When does a Dirac level dive? Critical couplings of a hollow shell of charge in two dimensions

In the continuum in two dimensions (ħ = c = 1, unit mass), the radial Dirac equations are G′ + κG/r = (1 + E − V)F and F′ − κF/r = (1 − E + V)G. Here V = −ζf, with f = 1/0.78 for r < 0.78 and 1/r beyond. For κ = −1/2, 1/2 and −3/2, bound the ζ at which the lowest level reaches the lower continuum, E = −1. Errors are relative to that ζ.

Bounds are rounded outwards (lower ones down, upper ones up). Errors come from the printed numbers.

At E = −1, eliminating F leaves the form ∫[(G′ + κG/r)²/(ζf) + (2 − ζf)G²] dr, which is positive until the level dives. Completing the square with any y(r) gives ζ ≥ inf L, where L = (2 + y′ − 2κy/r)/((1 + y²)f). Setting the form to zero for a trial G, with averages in G², gives ζ ≤ (1 + √(1 + PK))/P, with P = ⟨f⟩ and K = ⟨(G′/G + κ/r)²/f⟩. From a simple start, and with coefficients from convex optimization, each step adds the term that does best and can be rounded and proved in interval arithmetic, with near ties going to the shorter formula. A few of the others, picked by rank, are compared with it, using unrounded and uncertified optima. The tables give L at a few radii, the lower bound's error, and the time to round and prove it. Errors are measured from the middle of a validated node count's interval.

Take κ = −1/2.
1. With y = 0.3, L = (2 + 0.3/r)/(1.09f) ≥ 1.7, tightest at r ≈ 0.78.
2. Adding r/√(4 + r²) removes 43% of the error. That gain would be 98% as large with ln(1 + 0.5r) and 41% with r/(0.5 + r). The constant drops out. With y = r/√(4 + r²), y′ + y/r = (8 + r²)/(4 + r²)^(3/2) and L ≥ 1.97, tightest at r ≈ 0.78.
3. Adding r/(1 + r²) removes 58% of the error. That gain would be 98% as large with r/√(1 + r²) and under 1% with √r. With y = 2.3r/√(4 + r²) − 0.75r/(1 + r²), y′ + y/r = 2.3(8 + r²)/(4 + r²)^(3/2) − 1.5/(1 + r²)² and L ≥ 2.18, tightest at r ≈ 0, 0.78 and 2.8.
A node count gives 2.3300 < ζ < 2.3301.
step | L(0.08) | L(0.34) | L(0.68) | L(1.2) | L(2) | error | time
1 | 4.11 | 2.06 | 1.75 | 2.48 | 3.94 | 27% | 10 ms
2 | 2.34 | 2.25 | 2.05 | 2.60 | 3.37 | 15% | 40 ms
3 | 2.19 | 2.31 | 2.27 | 2.50 | 2.29 | 6.4% | 80 ms
G = √r e^(−1.2r) has P ≈ 1.08485 and K = ⟨1.2²/f⟩ ≈ 1.48054, so ζ ≤ 2.410 (3.4%). G = √r e^(−0.79r²) has P ≈ 1.16068 and K = ⟨(1.58r)²/f⟩ ≈ 1.74471, so ζ ≤ 2.361 (1.3%).

Take κ = 1/2.
1. With y = −0.3, L = (2 + 0.3/r)/(1.09f) ≥ 1.7, tightest at r ≈ 0.78.
2. Adding 1/√r removes 88% of the error. That gain would be 99% as large with 1/(0.2 + r). With y = 2.12 − 2.06/√r, y′ − y/r = −2.12/r + 3.09/r^(3/2) and L ≥ 2.81, tightest at r ≈ 0.20, 0.78 and 1.9.
A node count gives 2.9586 < ζ < 2.9587.
step | L(0.1) | L(0.4) | L(0.77) | L(1.3) | L(2) | error | time
1 | 3.58 | 1.97 | 1.71 | 2.66 | 3.94 | 43% | 10 ms
2 | 3.02 | 3.03 | 2.83 | 2.91 | 2.82 | 5.0% | 50 ms
G = r^(3/2) e^(−1.8r) has P ≈ 0.958293 and K = ⟨(2/r − 1.8)²/f⟩ ≈ 2.70806, so ζ ≤ 3.023 (2.2%). G = r² e^(−2.4r) has P ≈ 0.993920 and K = ⟨(2.5/r − 2.4)²/f⟩ ≈ 2.85201, so ζ ≤ 2.977 (0.62%).

Take κ = −3/2.
1. With y = 0.6, L = (2 + 1.8/r)/(1.36f) ≥ 2.47, tightest at r ≈ 0.78.
2. Adding r/(0.25 + r²) removes 66% of the error. That gain would be 97% as large with r e^(−2r). With y = 2.28 − 1.82r/(0.25 + r²), y′ + 3y/r = 6.84/r − 29.12(1 + 2r²)/(1 + 4r²)² and L ≥ 2.96, tightest at r ≈ 0.41, 0.78 and 2.3.
3. Adding r/(0.01 + r²) removes 39% of the error. That gain would be 96% as large with e^(−5r). With y = 2.1 − 1.3r/(0.25 + r²) − 0.257r/(0.01 + r²), y′ + 3y/r = 6.3/r − 20.8(1 + 2r²)/(1 + 4r²)² − 102.8(1 + 50r²)/(1 + 100r²)² and L ≥ 3.06, tightest at r ≈ 0.30, 0.78 and 2.0.
A node count gives 3.2152 < ζ < 3.2153.
step | L(0.3) | L(0.55) | L(0.85) | L(1.3) | L(2) | error | time
1 | 4.59 | 3.02 | 2.57 | 3.24 | 4.26 | 23% | 10 ms
2 | 3.34 | 3.11 | 3.08 | 3.15 | 2.98 | 7.9% | 80 ms
3 | 3.08 | 3.41 | 3.15 | 3.16 | 3.07 | 4.8% | 0.2 s
G = r^(3/2) e^(−2r) has P ≈ 1.01584 and K = ⟨2²/f⟩ ≈ 4.36330, so ζ ≤ 3.279 (2.0%). G = r² e^(−2.7r) has P ≈ 1.05965 and K = ⟨(0.5/r − 2.7)²/f⟩ ≈ 4.61227, so ζ ≤ 3.234 (0.58%).

The local and trial bounds alone prove that κ = −1/2 dives before κ = 1/2, and prove that κ = 1/2 dives before κ = −3/2.